Bounds on the pair-binding energy of a ring of 7 sites with bonds to first and second neighbours in the attractive Hubbard model

The seven sites have one orbital each, and the 14 bonds are 1–2–…–7, 1–3, 1–6, 1–7, 2–4, 2–7, 3–5, 4–6 and 5–7. The Hamiltonian is H = −t Σ hᵢⱼ + U Σ nᵢ↑nᵢ↓, where hᵢⱼ = Σσ (c†ᵢσ cⱼσ + h.c.) hops along a bond. Here t = −1 and U = −4, so energies are in units of |t|.

E(N) is the lowest energy of this finite lattice model with N electrons and any spin. We bound Δ = E(6) + E(4) − 2E(5).

Bounds are rounded outwards (lower ones down, upper ones up). Differences and percentages come from the printed numbers.

The one-electron levels are −2.247 (twice), −0.555 (twice), 0.802 (twice) and 4, so five free electrons leave an open shell, with one in the two orbitals at −0.555.

energy | N = 4 | N = 5 | N = 6 | second difference
free electrons | −8.988 | −9.543 | −10.098 | 0.000
least interaction energy | −8 | −8 | −12 | −4
best determinant found (upper bounds) | −11.408 | −13.266 | −16.250 | −1.126
Lanczos vector (upper bounds) | −12.594 | −14.220 | −17.524 | −1.678

The Lanczos vectors have spins 0, 1/2 and 0. To prove Δ < 0, a lower bound on E(5) must exceed the mean of its neighbours' upper bounds, −15.059. For each N we minimize ⟨H⟩ over moments for which ⟨A†B⟩ is a positive semidefinite matrix and ⟨A†(Σnᵢ − N)⟩ = 0, averaging over the 14 permutations of the sites that preserve H, and verify the dual solution in interval arithmetic. For N = 5 every multiplet has a member with total Sᶻ = ½, so that is fixed too. At odd N, operators that lead to an impossible sector are set to annihilate the state. Rung 0 draws A and B from 1, cᵢσ, nᵢ, nᵢ↑nᵢ↓, cᵢ↑cᵢ↓ and the spins Sᵢ, and each later rung adds a family, all together with adjoints, spin-rotated images and i ↔ j.

rung | added | most moments | seconds | E(4) ≥ | E(5) ≥ | E(6) ≥ | Δ ≥ | Δ ≤
0 | – | 33 | 0.07 | −16.988 | −17.543 | −22.098 | −10.646 | 4.968
1 | nᵢ↓cᵢ↑ on the 7 sites | 45 | 0.08 | −13.146 | −15.286 | −18.466 | −3.172 | 0.454
2 | c†ⱼ↓cᵢ↑cᵢ↓ on the 14 bonds | 139 | 0.2 | −12.963 | −14.995 | −18.265 | −2.788 | −0.128
3 | nᵢcⱼ↑ on the 14 bonds | 267 | 0.5 | −12.698 | −14.553 | −17.766 | −2.024 | −1.012
4 | c†ᵢσ cⱼσ′ and cᵢσ cⱼσ′ on the 14 bonds | 367 | 0.8 | −12.696 | −14.549 | −17.752 | −2.008 | −1.020
5 | c†ₖ↓cᵢ↑cᵢ↓ on the 7 pairs i, k two bonds apart | 426 | 1.3 | −12.670 | −14.480 | −17.689 | −1.919 | −1.158
6 | nᵢcₖ↑ on the 7 pairs i, k two bonds apart | 444 | 1.5 | −12.652 | −14.448 | −17.645 | −1.857 | −1.222
7 | Sᶻᵢcⱼ↑ + S⁻ᵢcⱼ↓ on the 14 bonds | 667 | 5.3 | −12.628 | −14.413 | −17.625 | −1.813 | −1.292

Rung 2 is the first to prove Δ < 0, so no chemical potential makes N = 5 the ground state. Moving one electron between two separate copies that hold 5 each lowers their total energy by 1.292 to 1.813. Rung 5 shows that the determinants' −1.126 is too high. The last brackets on the three energies are 0.034, 0.193 and 0.101 wide, which makes that on Δ 0.521 wide, or 31% of the trial states' |Δ|.

Rung 7 gives these bounds when it is told less about the sector. With only the mean number fixed, it admits an equal mixture of 4 and 6 electrons, so no list of operators could prove Δ < 0.

rung 7 with | E(4) ≥ | E(5) ≥ | E(6) ≥ | Δ ≥ | Δ ≤
no condition on Sᶻ | −12.628 | −15.189 | −17.625 | −1.813 | 0.260
only ⟨Σnᵢ⟩ = N | −12.628 | −15.195 | −17.626 | −1.814 | 0.272

These are some of the last rung's uncertified moments, with the symmetry-averaged trial states' in brackets.

moment | N = 4 | N = 5 | N = 6
⟨n₁⟩ | 0.571 (0.571) | 0.714 (0.714) | 0.857 (0.857)
Σ⟨nᵢ↑nᵢ↓⟩ | 1.279 (1.262) | 1.537 (1.446) | 2.252 (2.227)

Around other electron numbers, rung 7 gives:

N | E(N) ≥ | E(N) ≤ | Δ ≥ | trial Δ | Δ ≤
2 | −6.395 | −6.394 | – | – | –
3 | −8.701 | −8.662 | −1.699 | −1.664 | −1.586
4 | −12.628 | −12.594 | 2.074 | 2.306 | 2.374
5 | −14.413 | −14.220 | −1.813 | −1.678 | −1.292
6 | −17.625 | −17.524 | 1.486 | 1.921 | 2.123
7 | −19.149 | −18.907 | −1.986 | −1.804 | −1.320
8 | −22.175 | −22.094 | 1.764 | 2.189 | 2.351
9 | −23.275 | −23.092 | – | – | –